Ground-state phase diagram of the Ising model on the square-kagome lattice

The infinite square-kagome lattice has sites (−1,−1), (1,−1), (−1,1), (1,1) of type A and (3,0), (0,3) of type B, repeated with periods (6,0) and (0,6), with metric R² = x² + y². Each site has a spin σ = ±1, and H = Σ J σᵢσⱼ, counting each pair once, with couplings labelled by symmetry class.

class | R² | example | pairs per site
1 | 4 | (−1,1) to (1,1), A–A | 2/3
2 | 5 | (1,1) to (3,0), A–B | 4/3
4 | 16 | (1,1) to (5,1), A–A | 2/3
7 | 20 | (1,−1) to (5,1), A–A | 2/3

Bound the ground-state energy per site, E₀, for all real J₁, J₂, J₄ and J₇.

With spatial averages C = ⟨σᵢσⱼ⟩, the energy per site is E = (2/3)J₁C₁ + (4/3)J₂C₂ + (2/3)J₄C₄ + (2/3)J₇C₇. An inequality that holds in every state of a small cluster can be averaged over all the cluster's symmetry images. That makes it a linear constraint on these moments in any configuration, periodic or not. Below, a, b, c, … are the values on a cluster's sites, in order, and brackets give the classes of their pairs.

On the right triangle a (1,−1), b (1,1), c (5,1) [ab in class 1; bc in 4; ac in 7], ⟨(a−b+c)²⟩ = 3 − 2C₁ − 2C₄ + 2C₇ ≥ 1, as the sum is odd, so L₁ = 1 − C₁ − C₄ + C₇ ≥ 0.
On the sites of L₁, (b+c−a)² ≥ 1 gives L₂ = 1 − C₁ + C₄ − C₇ ≥ 0.
On the straight row a (1,−1), b (3,0), c (5,1) [ab, bc in 2; ac in 7], (a−b+c)² ≥ 1 gives L₃ = 1 − 2C₂ + C₇ ≥ 0.
On (3,0), (1,1), (5,1) [ab, ac in 2; bc in 4], (b+c−a)² ≥ 1 gives L₄ = 1 − 2C₂ + C₄ ≥ 0.
On the sites of L₃, (a+b+c)² ≥ 1 gives L₅ = 1 + 2C₂ + C₇ ≥ 0.
On the sites of L₄, (a+b+c)² ≥ 1 gives L₆ = 1 + 2C₂ + C₄ ≥ 0.
On (1,−1), (3,0), (1,1) [ac in 1; ab, bc in 2], (a−b+c)² ≥ 1 gives L₇ = 1 + C₁ − 2C₂ ≥ 0.
On the sites of L₁, (a+b−c)² ≥ 1 gives L₈ = 1 + C₁ − C₄ − C₇ ≥ 0.
On the sites of L₇, (a+b+c)² ≥ 1 gives L₉ = 1 + C₁ + 2C₂ ≥ 0.
On a (1,−1), b (5,−1), c (3,0), d (1,1), e (5,1) [ad, be in 1; ac, bc, cd, ce in 2; ab, de in 4; ae, bd in 7], ⟨(a+b−c+d+e)²⟩ = 5 + 4C₁ − 8C₂ + 4C₄ + 4C₇ ≥ 1, so L₁₀ = 1 + C₁ − 2C₂ + C₄ + C₇ ≥ 0.
On the sites of L₁₀, ⟨(a+b+c+d+e)²⟩ = 5 + 4C₁ + 8C₂ + 4C₄ + 4C₇ ≥ 1, so L₁₁ = 1 + C₁ + 2C₂ + C₄ + C₇ ≥ 0.

These enclose a polytope with 7 vertices. As E is linear, its least value at a vertex bounds E₀ from below.

vertex | k with Lₖ = 0 | C₁ | C₂ | C₄ | C₇ | E
I | 1, 2, 3, 4, 7, 8 | 1 | 1 | 1 | 1 | (2J₁ + 4J₂ + 2J₄ + 2J₇)/3
II | 1, 2, 5, 6, 8, 9 | 1 | −1 | 1 | 1 | (2J₁ − 4J₂ + 2J₄ + 2J₇)/3
III | 3, 4, 7, 10 | 0 | 1/2 | 0 | 0 | 2J₂/3
IV | 5, 6, 9, 11 | 0 | −1/2 | 0 | 0 | −2J₂/3
V | 2, 4, 6, 7, 8, 9, 10, 11 | −1 | 0 | −1 | 1 | (2J₇ − 2J₁ − 2J₄)/3
VI | 1, 2, 3, 4, 5, 6, 10, 11 | 1 | 0 | −1 | −1 | (2J₁ − 2J₄ − 2J₇)/3
VII | 1, 3, 5, 7, 8, 9, 10, 11 | −1 | 0 | 1 | −1 | (2J₄ − 2J₁ − 2J₇)/3

Periodic structures realize these:
I: σ = +1 everywhere.
II: σ = −1 on type A and σ = +1 on type B.
III: σ = +1 only where x − y ≡ 2 mod 3 (6-site cell).
IV: σ = −1 only where x − y ≡ 0, 2 mod 6 (6-site cell).
V: σ = −1 only where 2x − y ≡ 0, 1, 5 mod 6 (6-site cell).
VI: σ = −1 only where x − y ≡ 0, 2, 9, 10 mod 12 (12-site cell).
VII: σ = +1 only at (−1,−1), (3,0), (1,1), (5,1), (1,5), with periods (6,6), (6,−6) (12-site cell).

As all 7 are realized, the bound is always exact. A realized vertex is a ground state wherever no adjacent vertex (in brackets) is lower, for example:
V: J₁ + J₂ + J₄ ≥ 0 (I), J₁ + J₄ ≥ J₂ (II), J₁ + J₂ + J₄ ≥ J₇ (III), J₁ + J₄ ≥ J₂ + J₇ (IV), J₁ ≥ J₇ (VI), J₄ ≥ J₇ (VII).
VI: J₂ + J₄ + J₇ ≥ 0 (I), J₄ + J₇ ≥ J₂ (II), J₂ + J₄ + J₇ ≥ J₁ (III), J₄ + J₇ ≥ J₁ + J₂ (IV), J₇ ≥ J₁ (V), J₄ ≥ J₁ (VII).
VII: J₁ + J₂ + J₇ ≥ 0 (I), J₁ + J₇ ≥ J₂ (II), J₁ + J₂ + J₇ ≥ J₄ (III), J₁ + J₇ ≥ J₂ + J₄ (IV), J₇ ≥ J₄ (V), J₁ ≥ J₄ (VI).

The last table starts from the box in which each moment has its own range, and admits the Lₖ by cluster size. It counts the region's vertices and those that a structure realizes. The searches whose results were kept took 0.5 s.

inequalities | vertices | realized | relative volume
none | 16 | 2 | 9.60
up to 3 sites | 6 | 5 | 1.20
up to 5 sites | 7 | 7 | 1.00